Charge transfer with four strictly correlated electrons on 10 sites of a square lattice

A finite lattice model has four electrons, at most one per site. The sites are A (2,0), B (1,1), C (2,1), D (1,2), E (2,2), F (3,2), G (0,3), H (1,3), J (2,3), K (2,4):

      A
    B C
    D E F
  G H J
      K

The Coulomb pair energy 60/r is rounded to w = 60, 42, 30, 27, 21, 20, 19, 17, 15 at squared distances r² = 1, 2, 4, 5, 8, 9, 10, 13, 16. For 0 ≤ x ≤ 0.7 the mean occupations are ρ = A 0.5, B 0.1 + x, C 0.5, D 0.2, E 0.8 − x, F 0.1 + x, G 0.4, H x, J 0.7 − x, K 0.7 − x. A plan is a mixture of configurations (lists of occupied sites) with these means, and V(x) is the least mean repulsion of any plan.

The pair energies are
   B  C  D  E  F  G  H  J  K
A 42 60 27 30 27 17 19 20 15
B    60 60 42 27 27 30 27 19
C       42 60 42 21 27 30 20
D          60 30 42 60 42 27
E             60 27 42 60 30
F                19 27 42 27
G                   60 30 27
H                      60 42
J                         60

Lower bounds. For a potential u on the sites, let c be the least of repulsion minus summed u over the 210 configurations. Averaging over a plan gives V(x) ≥ c + Σ u_i ρ_i(x), a line of slope u_B + u_F + u_H − u_E − u_J − u_K. Each u below is optimal at the stated x, and a configuration that attains c is in brackets.
1. At x = 0, u = (28, 37, 72, 44, 82, 38, 0, 36, 74, 31) has c = 221 − 221 = 0 (ABEJ) and Σuρ = 205.4 − 76x, so V ≥ 205.4 − 76x.
2. At x = 0.7, u = (13, 48, 54, 51, 52, 19, 31, 51, 21, 0) has c = 185 − 144 = 41 (ABEG) and Σuρ = 119.1 + 45x, so V ≥ 160.1 + 45x.
3. Lines 1 and 2 cross at x ≈ 0.37, where u = (15, 32, 50.5, 39.5, 54, 21, 0, 32, 40.5, 5) has c = 205 − 133 = 72 (ABEH) and Σuρ = 121 − 14.5x, so V ≥ 193 − 14.5x.
4. Lines 1 and 3 cross at x ≈ 0.20, where u = (16, 34, 57, 44, 64, 23, 0, 34, 47, 7) has c = 205 − 148 = 57 (ABEH) and Σuρ = 140 − 27x, so V ≥ 197 − 27x.
5. Lines 2 and 3 cross at x ≈ 0.55, where u = (4, 32, 45, 44, 54, 21, 8, 37, 32, 0) has c = 205 − 127 = 78 (ABEH) and Σuρ = 107.4 + 4x, so V ≥ 185.4 + 4x.
6. Lines 1 and 4 cross at x ≈ 0.17, where u = (18, 36, 61, 44, 68, 25, 0, 36, 60, 18) has c = 178 − 140 = 38 (ABEK) and Σuρ = 163.4 − 49x, so V ≥ 201.4 − 49x.
7. Lines 3 and 4 cross at x = 0.32, where u = (15, 32, 53, 42, 59, 21, 0, 32, 43, 5) has c = 205 − 138 = 67 (ABEH) and Σuρ = 128.5 − 22x, so V ≥ 195.5 − 22x.
8. Lines 3 and 5 cross at x ≈ 0.41, where u = (15, 32, 54, 44, 54, 21, 8, 35, 32, 0) has c = 205 − 136 = 69 (ABEH) and Σuρ = 117.4 + 2x, so V ≥ 186.4 + 2x.
9. Lines 2 and 5 cross at x ≈ 0.62, where u = (13, 41, 54, 44, 52, 19, 24, 44, 21, 0) has c = 185 − 130 = 55 (ABEG) and Σuρ = 114.2 + 31x, so V ≥ 169.2 + 31x.
10. Lines 1 and 6 cross at x ≈ 0.15, where u = (28, 36, 71, 44, 81, 38, 0, 36, 73, 31) has c = 178 − 176 = 2 (ABEK) and Σuρ = 203.3 − 75x, so V ≥ 205.3 − 75x.

Upper bounds. At both ends, and wherever the highest line changes, a plan attains it:
x = 0: 0.3 AEJK + 0.3 CEGK + 0.1 ABEJ + 0.1 AEGJ + 0.1 CDFJ + 0.1 CDJK costs 0.3·215 + 0.3·185 + 0.1·221 + 0.1·184 + 0.1·228 + 0.1·221 = 205.4.
Lines 1 and 10, x = 0.1: 0.2 ABEK + 0.2 AEGJ + 0.1 AEJK + 0.1 CDFJ + 0.1 CDJK + 0.1 CEGK + 0.1 CEHK + 0.1 CFGJ costs 0.2·178 + 0.2·184 + 0.1·215 + 0.1·228 + 0.1·221 + 0.1·185 + 0.1·221 + 0.1·184 = 197.8.
Lines 10 and 6, x = 3.9/26 = 0.15: 0.25 ABEK + 0.2 AEGJ + 0.15 CFGJ + 0.1 CDFJ + 0.1 CDJK + 0.1 CEHK + 0.05 AEHK + 0.05 CEGK costs 0.25·178 + 0.2·184 + 0.15·184 + 0.1·228 + 0.1·221 + 0.1·221 + 0.05·178 + 0.05·185 = 194.05.
Lines 6 and 4, x = 4.4/22 = 0.2: 0.2 ABEK + 0.2 AEHK + 0.2 CDFJ + 0.1 AEGJ + 0.1 BCGJ + 0.1 CEGK + 0.1 CFGJ costs 0.2·178 + 0.2·178 + 0.2·228 + 0.1·184 + 0.1·195 + 0.1·185 + 0.1·184 = 191.6.
Lines 4 and 7, x = 1.5/5 = 0.3: 0.2 ABEH + 0.2 CDFK + 0.2 CFGJ + 0.1 ABEK + 0.1 AEGJ + 0.1 AEHK + 0.1 BCGJ costs 0.2·205 + 0.2·188 + 0.2·184 + 0.1·178 + 0.1·184 + 0.1·178 + 0.1·195 = 188.9.
Lines 7 and 3, x = 2.5/7.5 = 1/3: 4/15 ABEH + 7/30 CFGJ + 1/6 CDFK + 0.1 BCGJ + 1/15 ABEK + 1/15 AEGK + 1/15 AEHK + 1/30 ADFJ costs (4/15)·205 + (7/30)·184 + (1/6)·188 + 0.1·195 + (1/15)·178 + (1/15)·146 + (1/15)·178 + (1/30)·188 = 1129/6.
Lines 3 and 8, x = 6.6/16.5 = 0.4: 0.3 ABEH + 0.2 CDFK + 0.2 CFGJ + 0.1 ABFH + 0.1 AEGK + 0.1 BCGJ costs 0.3·205 + 0.2·188 + 0.2·184 + 0.1·172 + 0.1·146 + 0.1·195 = 187.2.
Lines 8 and 5, x = 1/2 = 0.5: 0.3 ABFH + 0.2 ABEH + 0.1 BCGJ + 0.1 CDFG + 0.1 CDFK + 0.1 CEGK + 0.1 CFGJ costs 0.3·172 + 0.2·205 + 0.1·195 + 0.1·196 + 0.1·188 + 0.1·185 + 0.1·184 = 187.4.
Lines 5 and 9, x = 16.2/27 = 0.6: 0.4 ABFH + 0.2 CDFG + 0.1 ABEH + 0.1 BCFH + 0.1 BCGJ + 0.1 CEGK costs 0.4·172 + 0.2·196 + 0.1·205 + 0.1·213 + 0.1·195 + 0.1·185 = 187.8.
Lines 9 and 2, x = 9.1/14 = 0.65: 0.35 ABFH + 0.2 CDFG + 0.15 BCFH + 0.1 ABEH + 0.05 ABEG + 0.05 BCGJ + 0.05 BCGK + 0.05 CFGH costs 0.35·172 + 0.2·196 + 0.15·213 + 0.1·205 + 0.05·185 + 0.05·195 + 0.05·174 + 0.05·196 = 189.35.
x = 0.7: 0.4 ABFH + 0.2 BCFH + 0.2 CDFG + 0.1 ABEG + 0.1 BCGH costs 0.4·172 + 0.2·213 + 0.2·196 + 0.1·185 + 0.1·225 = 191.6.
Mixing neighbouring plans attains it in between, so V is exact throughout. Its greatest sag below its end-to-end chord is 10.66, and relative to that the largest gap was 99.67% with 2 lines, 25% with 3 or 4, 5.9% with 5, 4.3% with 6 to 8 and 0.45% with 9.

At a kink two potentials are optimal, so their difference stops a combination of counts n from fluctuating:
x | slope | in every optimal plan
0.1 | −76 → −75 | n(BCEJ) = 2
0.15 | −75 → −49 | 13n(BDGH) + 3n(AC) = 16
0.2 | −49 → −27 | 2n(DG) − 2n(CE) − 9n(K) − 11n(J) = −11, and also n(JK) = 1
0.3 | −27 → −22 | 2n(G) + n(A) − 2n(CJ) − 3n(E) = −2, and also n(CE) = 1
1/3 | −22 → −14.5 | 2n(E) + n(CDJ) = 2
0.4 | −14.5 → 2 | 16n(G) + 9n(D) + 7n(C) + 6n(H) − 10n(K) − 17n(J) = 6, and also n(DGH) = 1
0.5 | 2 → 4 | 2n(H) − 9n(C) − 11n(A) = −9, and also n(CH) = 1
0.6 | 4 → 31 | 7n(G) − 2n(H) − 9n(DK) − 11n(EF) − 20n(J) = −13, and also n(GH) = 1
0.65 | 31 → 45 | n(BDGH) = 2
For any bias b between 4 and 31, V(x) − bx is least at x = 0.6.